Anticommutation bounds for the Kitaev model in a field on a 10-site fragment of the honeycomb lattice

With Pauli matrices X, Y, Z on 10 sites, H is the sum of
3XᵢXⱼ on i–j = 3–4, 5–7, 8–10
3YᵢYⱼ on i–j = 2–4, 5–6, 9–10
3ZᵢZⱼ on i–j = 1–2, 4–5, 6–8, 7–9
−Zᵢ on every site
Bound its lowest eigenvalue E₀.

Bounds, including those on the stars' eigenvalues, are rounded outwards (lower ones down, upper ones up). Percentages come from the printed bounds.

The 20 terms alone give E₀ ≥ −10×3 − 10×1 = −40. If strings P anticommute in pairs, (Σ cP)² = Σ c². Split H into such groups, and add up their minima:
  3X₃X₄ + 3Y₂Y₄ + 3Z₄Z₅ ≥ −√27
  3X₅X₇ + 3Y₅Y₆ − Z₅ ≥ −√19
  3X₈X₁₀ + 3Z₆Z₈ ≥ −√18
  3Y₉Y₁₀ + 3Z₇Z₉ ≥ −√18
  the 10 terms left, one by one, ≥ −12
So E₀ ≥ −√27 − √19 − 2×√18 − 3 − 9×1 ≥ −30.041.

Halving some terms between two groups does better:
  1.5X₃X₄ + 1.5Y₂Y₄ − Z₄ ≥ −√5.5
  1.5X₃X₄ − Z₃ ≥ −√3.25
  1.5X₅X₇ + 1.5Y₅Y₆ + 3Z₄Z₅ ≥ −√13.5
  1.5X₅X₇ + 1.5Y₅Y₆ − Z₅ ≥ −√5.5
  1.5X₈X₁₀ + 1.5Y₉Y₁₀ − Z₁₀ ≥ −√5.5
  1.5X₈X₁₀ + 3Z₆Z₈ ≥ −√11.25
  1.5Y₂Y₄ + 3Z₁Z₂ ≥ −√11.25
  1.5Y₉Y₁₀ + 3Z₇Z₉ ≥ −√11.25
  the 6 terms left, one by one, ≥ −6
So E₀ ≥ −3×√5.5 − √3.25 − √13.5 − 3×√11.25 − 6×1 ≥ −28.575.

Or split H into stars, each with the field on a site and half of each of its bonds. Their lowest eigenvalues are at least −2.5 for {1}, −2.916 for {2,6,7,8,9}, −1.803 for {3}, −3.279 for {4,5} and −2.346 for {10}, so E₀ ≥ −27.787.

From above, take a stabilizer state with Z₁ = Z₈ = +1 and X₃X₄ = X₅X₇ = Y₉Y₁₀ = Z₁Z₂ = Z₆Z₈ = −1. Then Z₂ = Z₁Z₂·Z₁ = −1 (frustrated) and Z₆ = Z₆Z₈·Z₈ = −1 (frustrated). The other 11 terms average 0, as each anticommutes with one of these (X₈X₁₀ with Z₈, Y₂Y₄ with X₃X₄, Y₅Y₆ with X₅X₇, Z₄Z₅ with X₃X₄, Z₇Z₉ with X₅X₇, Z₃ with X₃X₄, Z₄ with X₃X₄, Z₅ with X₅X₇, …). So E₀ ≤ −5×3 − 2×1 + 2×1 = −15.

Diagonalization certifies −20.19792 ≤ E₀ ≤ −20.19791. Relative to that upper bound, the groups are 41% off, the stars 38% and the stabilizer state 26%. A moment bound minimizes ⟨H⟩ requiring only ⟨O†O⟩ ≥ 0, for O in the span of 1 and:
  the 30 single Paulis (73 moments after symmetry): E₀ ≥ −30.573, 51% off
  the 20 terms, knowing only which anticommute (Lovász): E₀ ≥ −27.355, 35% off
  the terms, with their true products (174 moments): E₀ ≥ −21.642, 7.1% off
  + all strings on a site or bond (498 moments, 0.1 s): E₀ ≥ −20.883, 3.4% off
  + products of touching terms (614 moments, 0.2 s): E₀ ≥ −20.319, 0.60% off
  + products of any two terms (2916 moments, 12 s): E₀ ≥ −20.19822, 0.0015% off

Uncertified means of each type of term:
term | Lovász | last relaxation | a ground state
XX | −0.562 | −0.634 | −0.633
YY | −0.479 | −0.582 | −0.582
ZZ | −0.823 | −0.638 | −0.639
Z | 0.811 | 0.160 | 0.160